Is Seidl's plan optimal for two electrons with a softened Coulomb repulsion?

On a continuous line, the unit cells from x = 0 to 8 have constant densities ρ = A 0.1, B 0.1, C 0.1, D 0.1, E 0.2, F 0.3, G 0.8, H 0.3. Pairs at distance d repel with w = 1/√(d² + 25). V is the least mean repulsion of any plan, a joint distribution of the 2 positions with density ρ.

Bounds on V are rounded outwards (lower ones down, upper ones up), and percentages come from the printed numbers. Numbers after “at least” are rounded down, and those after “within” up, as is the constant κ.

With ∫xρ = 10.8 and ∫x²ρ ≈ 66.07, the mean d² of a pair is at most 2(66.07 − 116.64/2) = 15.5, which would need a fixed centre of mass. As w is falling and convex in d², V ≥ 0.157.

The running totals of ρ are 0.1, 0.2, 0.3, 0.4, 0.6, 0.9, 1.7, 2. Seidl's plan puts particles where they reach t and t + 1, for t uniform in (0, 1), moving linearly through
t | positions | repulsion, at the unrounded positions
0 | 0, 6.13 | 0.126
0.1 | 1, 6.25 | 0.138
0.2 | 2, 6.38 | 0.151
0.3 | 3, 6.5 | 0.164
0.4 | 4, 6.63 | 0.177
0.6 | 5, 6.88 | 0.187
0.7 | 5.33, 7 | 0.190
0.9 | 6, 7.67 | 0.190
1 | 6.13, 8 | 0.187
Integrating over t gives V ≤ 0.17250443. The plan would be optimal if w were convex in d, but w is concave below d ≈ 3.54. The tangent at d = 6.37 stays under w down to 0, and using it on that stretch makes w convex and gives V ≥ 0.16526176. The two differ because neighbours come within 1.67.

A plan on cell centres becomes a continuous one, with the same distances, when all particles slide together across their cells. This one gives V ≤ 0.17126:
probability | cells | d | repulsion, rounded
0.1 | AG | 6 | 0.128037
0.1 | BG | 5 | 0.141421
0.1 | CH | 5 | 0.141421
0.1 | DH | 4 | 0.156174
0.1 | EG | 2 | 0.185695
0.1 | EH | 3 | 0.171499
0.3 | FG | 1 | 0.196116
0.1 | GG | 0 | 0.200000

For a lower bound, take any plan and round each coordinate up or down at random, independently and without bias, to a mesh of spacing h. That adds a variance of h²/6 on average, so if w″ ≤ κ the repulsion rises by at most κh²/6 for each pair. Here w″ peaks at d² = 37.5, and κ = 0.00162 suffices. Whatever the plan, each cell's weight goes equally to its ends, giving node occupations m. So for any potential u on the nodes, the rounded plan costs at least the mesh bound, Σmu + min(repulsion − Σu), minimized over all their configurations. For h = 1, with an optimal u rounded:
x = 0, 1, 2, 3, 4, 5, 6, 7, 8: m = 0.05, 0.1, 0.1, 0.1, 0.15, 0.25, 0.55, 0.55, 0.15; u = 0, 0.01179, 0.02517, 0.03993, 0.05468, 0.06945, 0.07333, 0.06291, 0.04816
Rounded down, Σmu is 0.115409 and the minimum is 0.053331, with particles at 3 and 8.

Finer meshes, with upper bounds from sliding plans across cells of side h (the best of which stands for V in gap/V), give
h | nodes | mesh bound | κh²/6, rounded up | V ≥ | V ≤ | gap/V | time
1 | 9 | 0.16874 | 0.00027 | 0.16847 | 0.17126 | 1.6% | <0.01 s
1/2 | 17 | 0.16969 | 0.00007 | 0.16962 | 0.17019 | 0.34% | <0.01 s
1/4 | 33 | 0.169837 | 0.000017 | 0.169820 | 0.169967 | 0.087% | <0.01 s
1/8 | 65 | 0.169884 | 0.000005 | 0.169879 | 0.169916 | 0.022% | 0.01 s
1/16 | 129 | 0.1698956 | 0.0000011 | 0.1698945 | 0.1699036 | 0.0054% | 0.03 s
1/32 | 257 | 0.16989846 | 0.00000027 | 0.16989819 | 0.16990047 | 0.0013% | 0.09 s

In the finest mesh plan, particles come as close as 0.031, and the centre of mass has variance 0.72, against 1.3 in Seidl's. A particle's mean distance to its nearest neighbour, by its cell, is (uncertified)
cell | A | B | C | D | E | F | G | H
Seidl's plan | 5.69 | 4.81 | 3.94 | 3.06 | 2.25 | 1.70 | 3.19 | 1.70
mesh plan | 6.22 | 5.39 | 4.66 | 4.04 | 2.82 | 0.94 | 2.11 | 4.03

The best of these bounds are 0.16989819 ≤ V ≤ 0.16990047, so Seidl's plan is too high by at least 1.5%. Changing the range in w = 1/√(d² + s), and taking the better of the mesh h = 1/16 and the bounds from Seidl's plan:
s | V ≥ | V ≤ | Seidl's plan | which is
2.25 | 0.339725 | 0.339763 | 0.339763 | within 0.012%, but not proved optimal
9 | 0.24341 | 0.24345 | 0.24583 | too high by at least 0.97%
64 | 0.11522 | 0.11524 | 0.11673 | too high by at least 1.2%
225 | 0.064841 | 0.064842 | 0.065237 | too high by at least 0.60%